A particle in a polyiamond of 17 triangles

▲A ▼B ▲C ·· ▲D ·· ··
▼E ▲F ▼G ▲H ▼I ▲J ▼K
▲L ▼M ▲N ▼O ▲P ▼Q ··

These equilateral triangles of side 1 are joined along their common edges. Bound the lowest eigenvalue λ₁ of the continuum −∇² with hard walls. How fast do the bounds converge?

Bounds are rounded outwards (lower ones down, upper ones up), and the tabulated levels μ are rounded down. Gaps and errors come from the printed numbers.

The area is 17√3/4, so Faber–Krahn gives λ₁ ≥ 2.468. Along the three lattice directions, chord lengths ℓ are at most (4, 3, 3) in F, G and H; (3, 3, 3) in M, N and O; (4, 3, 2) in E and I. Each chord costs at least π²/ℓ², |∇ψ|² is 2/3 of the three squared derivatives' sum, and no triangle, listed or not, has a smaller Σ1/ℓ² than the first, so λ₁ ≥ (2π²/3)(1/16 + 1/9 + 1/9) ≥ 1.873.

Crouzeix–Raviart functions are linear on each triangle and match only at edge midpoints. Their lowest level μ obeys μu = 16u − 4s, where s sums u over the other edges of an edge's two triangles. By Collatz–Wielandt, the largest s/u for any positive u on the 19 inner edges bounds μ from below:

edge | u | s | s/u ≤
AB | 13 | 20 + 23 = 43 | 3.308
AE | 20 | 13 + 52 = 65 | 3.250
BC | 23 | 13 + 63 = 76 | 3.305
CG | 63 | 23 + 85 + 99 = 207 | 3.286
DI | 45 | 89 + 60 = 149 | 3.312
EF | 52 | 20 + 85 + 67 = 172 | 3.308
FG | 85 | 63 + 52 + 67 + 99 = 281 | 3.306
FM | 67 | 52 + 85 + 35 + 49 = 221 | 3.299
GH | 99 | 63 + 85 + 89 + 91 = 328 | 3.314
HI | 89 | 45 + 99 + 91 + 60 = 295 | 3.315
HO | 91 | 99 + 89 + 59 + 54 = 301 | 3.308
IJ | 60 | 45 + 89 + 29 + 35 = 198 | 3.300
JK | 29 | 60 + 35 = 95 | 3.276
JQ | 35 | 60 + 29 + 27 = 116 | 3.315
LM | 35 | 67 + 49 = 116 | 3.315
MN | 49 | 67 + 35 + 59 = 161 | 3.286
NO | 59 | 91 + 49 + 54 = 194 | 3.289
OP | 54 | 91 + 59 + 27 = 177 | 3.278
PQ | 27 | 35 + 54 = 89 | 3.297

So μ ≥ 16 − 4×295/89 = 244/89, from HI. Liu's bound 1/λ₁ ≤ 1/μ + (0.1893h)² allows for what such functions miss on triangles of side h. With h = 1 it gives λ₁ ≥ 2.496. From above, take a continuous piecewise linear ψ with these values on the lattice with h = 1/2, where dots lie on the wall:

     ·   ·   ·       ·
   ·   5   6   ·   ·   ·
 ·   6  12  11   ·   5   ·   ·   ·
   ·  10  18  17  13   9   3   ·
     ·  13  19  19  14   7   ·
   ·   5  11  13  11   7   ·
 ·   ·   ·   ·   ·   ·   ·

With Σψ² = 2980 and Σψψ′ = 7006 over neighbouring pairs, λ₁ ≤ 32(8940 − 7006)/(8940 + 7006) ≤ 3.882. On finer meshes, the same two methods give:

h | edges | μ | lower | upper | gap/upper | time
1/2 | 89 | 3.1985 | 3.1094 | 3.8722 | 20% | 10 ms
1/4 | 382 | 3.35528 | 3.3302 | 3.5893 | 7.2% | 20 ms
1/8 | 1580 | 3.415299 | 3.40878 | 3.50236 | 2.7% | 30 ms
1/16 | 6424 | 3.43873 | 3.43707 | 3.47269 | 1.0% | 0.3 s (also bounding λ₂ to λ₅)

Given λ₂ ≥ 6.02 from the last mesh, Lehmann–Goerisch with 1501 quartic functions narrows this to 3.45459 ≤ λ₁ ≤ 3.45477.

Against λ₁ ≈ 3.45468, halving h divides the lower bound's error by 2.77, 2.71 and 2.61 in turn, and the upper bound's by 3.10, 2.82 and 2.65. The widest corner is 300°, where ψ grows as r^(3/5), so the factor should tend to 2^(6/5) = 2.30 rather than 4.